Second-order bounds on the spatial extent of triplet NaP

NaP has a bond of 2.66 Å, with z pointing from Na to P. Ĥ is the Coulomb Hamiltonian of 6 electrons (20 more are frozen) in 9 orbitals: 7σ² 8σ² 3π² of Hartree–Fock (ROHF) in cc-pVTZ, and the 5 virtual combinations with the largest summed exchange integrals with them. Its rounded integrals define a finite-basis problem, not the continuum one. Energies are in Eh, with totals counted from E(ROHF) = −502.578 Eh. The spin-averaged Fock levels are 7σ −0.624 (89% on P), 8σ −0.243 (87% on P), 3π −0.088 (96% on P), 9σ 0.756, 4π 0.772 and 1δ 0.801. Percentages are uncertified weights of orbitals on atoms and, below, of vectors in excitations i → a of the ROHF determinant (only the largest are listed).

ψ is the lowest of 852 ³A₂ states (in C₂v), and A is the spatial extent, Σr² over the 6 active electrons, about the centre of nuclear charge (in a₀²). Operators are projected on these states. Enclose ⟨A⟩ in ψ with a width quadratic in the error of the trial states φ: configuration interaction truncated by excitation rank. A sharp floor under the second level may be used. Bounds are rounded outwards. Widths are taken from the printed bounds; other table entries, intermediate steps and diagnostics use unrounded values.

As exceptions, shares of the width and ratios quoted in the text come from the printed numbers. The bound s on the sine of φ's angle to ψ is rounded up.

The one-electron matrix of A has the rounded eigenvalues 4.88, 6.47 (×2), 8.28, 8.36 (×2), 13.34 (×2), 16.75. Filling the unrounded ones from either end with 4 up spins and 2 down spins gives A₋ = 37.4 ≤ A ≤ A₊ = 81.9. The second ³A₂ level (56% 8σ → 9σ), rounded down, is β = 0.545. A verified Cholesky factorization of Ĥ − β plus a rank-one term proves that only ψ lies below it (this step needs the whole matrix, and is not timed below). Let E and a be the means in φ, r = (Ĥ − E)φ, σ = ‖r‖ and f = (A − a)φ. By Temple and Eckart, the sine of φ's angle to ψ is at most s = σ/√(σ² + (β − E)²).

For x ⊥ φ, subtracting [Ĥ, |x⟩⟨φ| − |φ⟩⟨x|] from A leaves ⟨A⟩ unchanged since ψ is an eigenstate (the hypervirial theorem). In φ, the mean becomes a′ = a − 2⟨r, x⟩ and the spread ρ = ‖f − Kx‖, where K is Ĥ − E projected off φ. Splitting ψ along and across φ then puts ⟨A⟩ between a′ ∓ 2sρ + s²(A∓ − a′ ∓ 2σ‖x‖), and solving Kx ≈ f removes the term linear in s.

CISDT has E = −0.0615 and σ = 0.03629, so s = 0.03629/√(0.03629² + 0.6065²) ≈ 0.0598. It has a = 64.733, ‖f‖ = 6.084 and ⟨r, f⟩ = 1.67×10⁻⁵. On f, K has mean 0.84222 and root mean square 0.85720, so the best multiple is x = (0.84222/0.85720²) f = 1.15 f, with ρ = 6.084×√(1 − (0.84222/0.85720)²) ≈ 1.13. With x minimizing ρ among m vectors f, Kf, …:
m | ms | ρ | ‖x‖ | a′ | 2sρ | lower | upper
0 | – | 6.08 | 0 | 64.733 | 0.727 | 63.9 | 65.6
1 | 5 | 1.13 | 6.97 | 64.733 | 0.135 | 64.49 | 64.94
2 | 13 | 0.382 | 7.32 | 64.727 | 0.0457 | 64.58 | 64.84
4 | 25 | 0.0656 | 7.39 | 64.732 | 0.00784 | 64.62 | 64.81
8 | 38 | 0.00441 | 7.39 | 64.731 | 0.000527 | 64.63 | 64.80
16 | 57 | 6.10×10⁻⁶ | 7.39 | 64.731 | 7.29×10⁻⁷ | 64.63 | 64.80

At m = 4 the bounds are 64.732 − 0.00784 − 0.00357×(27.33 + 0.54) and 64.732 + 0.00784 + 0.00357×(17.17 + 0.54). The two terms in ρ are then 8.3% of the width, against 86% at m = 0. The last x is 50% 8σ → 9σ and 44% 3π → 4π, and its largest contributions to a′ − a are −0.00030 (7σ 8σ² → 4π² 1δ), −0.00024 (8σ² 3π² → 4π² 1δ²) and −0.00018 (7σ 8σ 3π² → 9σ² 4π²).

Diagonalization gives 64.72997, from which these errors are counted. Each row uses the first m within 15% of its best width, and the last column divides its width by 0.129, the distance from ROHF's 64.859 to the uncertified true 64.730 (A₋ or A₊ marks a bound no better than that):
φ | dimension | σ | s | error of a | of the last a′ | width at m = 0 | m used | lower | upper | relative width
ROHF | 1 | 0.307 | 0.491 | 0.13 | 0.16 | 25 | 2 | 56 | 71 | 120
CIS | 15 | 0.274 | 0.441 | 0.12 | 0.15 | 21 | 2 | 58 | 70 | 93
CISD | 108 | 0.0694 | 0.114 | 0.014 | 0.0049 | 3.5 | 4 | 64.35 | 64.99 | 5.0
CISDT | 398 | 0.0363 | 0.0598 | 0.0031 | 0.0014 | 1.7 | 4 | 64.62 | 64.81 | 1.5
CISDTQ | 720 | 0.00490 | 0.00808 | 7.4×10⁻⁵ | 1.9×10⁻⁵ | 0.20 | 8 | 64.7281 | 64.7312 | 0.024
CISDTQ5 | 840 | 0.00133 | 0.00220 | 3.5×10⁻⁶ | 1.0×10⁻⁶ | 0.054 | 8 | 64.72982 | 64.73007 | 0.0019

From CIS to CISDTQ5, s falls 200-fold, the plain width 390-fold and the corrected one 48000-fold. The ROHF value, 64.859091, is first excluded by CISDT, and CISDTQ5 proves that correlation in this space lowers ⟨A⟩ by 0.12902 to 0.12928 a₀². Of the uncertified shift, −0.129, changes of occupation (chiefly 7σ −0.030, 8σ −0.026, 9σ +0.014, 4π +0.025 and 1δ +0.023) supply −0.122. The other −0.007 is off-diagonal, A_pq times the density matrix, with its largest terms from 7σ–8σ (2×4.57×(−0.00364) ≈ −0.033), 8σ–9σ (2×3.44×0.00346 ≈ 0.024) and 3π–4π (4×3.12×0.00114 ≈ 0.014).

Changing Na–P from 2.66 Å, with new orbitals, CISDTQ5 gives:
Na–P | ROHF | range | s | m | ρ | a′ | lower | upper
2.30 Å | 58.22 | [32.2, 72.7] | 0.0023 | 8 | 0.0027 | 58.07946 | 58.07932 | 58.07955
3.10 Å | 74.66 | [44.6, 95.2] | 0.0022 | 8 | 0.0040 | 74.55120 | 74.55103 | 74.55131
3.60 Å | 87.91 | [54.3, 112.5] | 0.0022 | 16 | 2.2×10⁻⁵ | 87.81102 | 87.81086 | 87.81113
4.30 Å | 110.12 | [71.2, 140] | 0.0022 | 16 | 3.5×10⁻⁵ | 110.01466 | 110.01447 | 110.01480

So ⟨A⟩ rises at each step from 2.30 Å to 4.30 Å.